Contact forces on a line: energy bounds for ABC with masses 2 : 6 : 1

Particles on a continuous line, at zero total momentum, have H = Σpᵢ²/2mᵢ − Σgᵢⱼ δ(xᵢ − xⱼ), with ħ = 1, masses m_A = 2, m_B = 6 and m_C = 1, and couplings g_AC = 1, g_BC = 1 and g_AB = 1, 2 or 5. Bound the bottom E of the spectrum of ABC, and test its stability.

Bounds given as decimals are rounded outwards (lower ones down, upper ones up), and decimal values of ε down. Percentages come from the printed numbers.

Pairs. If the kinetic energy is shared out as Σaᵢⱼpᵢⱼ², with pᵢⱼ conjugate to xᵢ − xⱼ, each attractive pair contributes at least −g²/4a. With μ the reduced mass, the naive a = 1/(4μ) drops the pairs' overall motion, and Hall and Post's a = (mᵢ + mⱼ)/(2μΣm) does not. Their optimized version also mixes spectators' momenta into each pᵢⱼ (particles are numbered alphabetically). Percentages are gaps to the best upper bound, relative to its size.
For g_AB = 1, the attractive pairs AB, AC and BC get a = (1/6, 3/8, 7/24) and E ≥ −3/2 − 2/3 − 6/7 = −127/42 (52%), or a = (8/27, 1/4, 49/108) and E ≥ −27/32 − 1 − 27/49 ≥ −2.395 (20%). With p₁₂ = (p₁ − p₂)/2 − (3/20)p₃, p₁₃ = (p₁ − p₃)/2 + (7/40)p₂ and p₂₃ = (p₂ − p₃)/2 + (5/17)p₁, the shares can be a = (0.27526, 0.40285, 0.36606), rounded down, and E ≥ −2.212 (11%).
For g_AB = 2, the attractive pairs AB, AC and BC get a = (1/6, 3/8, 7/24) and E ≥ −6 − 2/3 − 6/7 = −158/21 (71%), or a = (8/27, 1/4, 49/108) and E ≥ −27/8 − 1 − 27/49 ≥ −4.927 (12%). With p₁₂ = (p₁ − p₂)/2 − (2/11)p₃, p₁₃ = (p₁ − p₃)/2 + (16/47)p₂ and p₂₃ = (p₂ − p₃)/2 + (18/43)p₁, the shares can be a = (0.3227, 0.3349, 0.3140), rounded down, and E ≥ −4.642 (5.4%).
For g_AB = 5, the attractive pairs AB, AC and BC get a = (1/6, 3/8, 7/24) and E ≥ −75/2 − 2/3 − 6/7 = −1639/42 (92%), or a = (8/27, 1/4, 49/108) and E ≥ −675/32 − 1 − 27/49 ≥ −22.65 (11%). With p₁₂ = (p₁ − p₂)/2 − (3/13)p₃, p₁₃ = (p₁ − p₃)/2 + (231/500)p₂ and p₂₃ = (p₂ − p₃)/2 + (237/488)p₁, the shares can be a = (0.33285, 0.28704, 0.29355), rounded down, and E ≥ −20.50 (0.83%).

Orderings. Cut space into the orderings of the particles, and split each contact's g into shares y and y′ for the two orderings that meet there. In one ordering, give the particles numbers u that step up by y from left to right. Completing the squares |∂ᵢΨ + 2mᵢuᵢΨ|², with Σmu shifted to 0, absorbs those shares and leaves the energy ε = −2[Σmu² − (Σmu)²/Σm], so E ≥ min ε. One choice is y = g/2. Another is Barta's, 2mᵢuᵢ = −∂ᵢ ln ψ for ψ = exp(−Σκᵢⱼ|xᵢ − xⱼ|) with κ = μg, and then ε is ψ's local energy. Mirror images are counted together.
For g_AB = 1, κ = 3/2 (AB), 2/3 (AC) and 6/7 (BC).
ordering | ε for y = g/2 | 2mu from ψ | its ε
ABC | −13/9 | −13/6, 9/14, 32/21 | −199/84
ACB | −28/9 | −13/6, −4/21, 33/14 | −139/84
BAC | −19/9 | −33/14, 5/6, 32/21 | −151/84
Halving is limited by ACB, where u = (0, 1/2, 1) and E ≥ −2[25/4 − (13/2)²/9] = −28/9 (56%). Barta's choice is limited by ABC, and gives E ≥ −199/84 (19%).
For g_AB = 2, κ = 3 (AB), 2/3 (AC) and 6/7 (BC).
ordering | ε for y = g/2 | 2mu from ψ | its ε
ABC | −4 | −11/3, 15/7, 32/21 | −103/21
ACB | −28/9 | −11/3, −4/21, 27/7 | −97/21
BAC | −52/9 | −27/7, 7/3, 32/21 | −79/21
Halving is limited by BAC, where u = (0, 1, 3/2) and E ≥ −2[17/4 − (7/2)²/9] = −52/9 (31%). Barta's choice is limited by ABC, and gives E ≥ −103/21 (11%).
For g_AB = 5, κ = 15/2 (AB), 2/3 (AC) and 6/7 (BC).
ordering | ε for y = g/2 | 2mu from ψ | its ε
ABC | −21 | −49/6, 93/14, 32/21 | −1807/84
ACB | −28/9 | −49/6, −4/21, 117/14 | −1891/84
BAC | −259/9 | −117/14, 41/6, 32/21 | −1567/84
Halving is limited by BAC, where u = (0, 5/2, 3) and E ≥ −2[43/2 − 8²/9] = −259/9 (42%). Barta's choice is limited by ACB, and gives E ≥ −1891/84 (11%).

Best shares. Maximizing min ε, with y + y′ ≥ g at each contact, is a convex problem, whose solution is rounded here. The last column compares its multipliers with the orderings' probabilities in the best one-term trial state, each rounded so that they add up to 1. For g_AB = 1:
ordering | y | ε | probability
ABC | 0.551, 0.644 | −1.998 | 0.431 / 0.410
ACB | 0.452, 0.356 | −2.001 | 0.228 / 0.246
BAC | 0.449, 0.548 | −1.997 | 0.341 / 0.344
So E ≥ −2.001, and with six decimals in y, E ≥ −1.9978 (0.27%, 0.05 s).
For g_AB = 2:
ordering | y | ε | probability
ABC | 1.03, 0.574 | −4.412 | 0.450 / 0.435
ACB | 0.783, 0.426 | −4.413 | 0.176 / 0.174
BAC | 0.97, 0.217 | −4.409 | 0.374 / 0.391
So E ≥ −4.413, and with six decimals in y, E ≥ −4.4108 (0.15%, 0.02 s).
For g_AB = 5:
ordering | y | ε | probability
ABC | 2.509, 0.278 | −20.35 | 0.475 / 0.472
ACB | 1.881, 0.722 | −20.34 | 0.097 / 0.088
BAC | 2.491, −0.881 | −20.35 | 0.428 / 0.440
So E ≥ −20.35, and with six decimals in y, E ≥ −20.345 (0.064%, 0.01 s).

Upper bounds. The state exp(−Σ c × gap between neighbours) is continuous if each rate c depends only on the two groups that the gap separates, and an ordering then has weight Π1/c, as does its mirror image.
For g_AB = 1, ψ has c = 13/6 (A|BC), 33/14 (B|AC) and 32/21 (C|AB), and the weighted mean of its ε gives E ≤ −1.984. Rates (2.1, 2.5, 1.5) give −1.9868, and a sum of six such terms gives −1.9924 (0.6 s).
For g_AB = 2, ψ has c = 11/3 (A|BC), 27/7 (B|AC) and 32/21 (C|AB), and the weighted mean of its ε gives E ≤ −4.393. Rates (3.6, 4, 1.6) give −4.3988, and a sum of six such terms gives −4.4043 (0.6 s).
For g_AB = 5, ψ has c = 49/6 (A|BC), 117/14 (B|AC) and 32/21 (C|AB), and the weighted mean of its ε gives E ≤ −20.30. Rates (8, 8.6, 1.6) give −20.322, and a sum of six such terms gives −20.332 (0.7 s).

Result. The same method bounds the fragments, whose energies are the break-up thresholds. For g_AB = 1, −1.9978 ≤ E ≤ −1.9924. The thresholds obey E(AB) ≥ −3/4, E(BC) ≥ −3/7 and E(AC) ≥ −1/3, so ABC is stable by at least 1.2. For g_AB = 2, −4.4108 ≤ E ≤ −4.4043. The thresholds obey E(AB) ≥ −3, E(BC) ≥ −3/7 and E(AC) ≥ −1/3, so ABC is stable by at least 1.4. For g_AB = 5, −20.345 ≤ E ≤ −20.332. The thresholds obey E(AB) ≥ −75/4, E(BC) ≥ −3/7 and E(AC) ≥ −1/3, so ABC is stable by at least 1.5.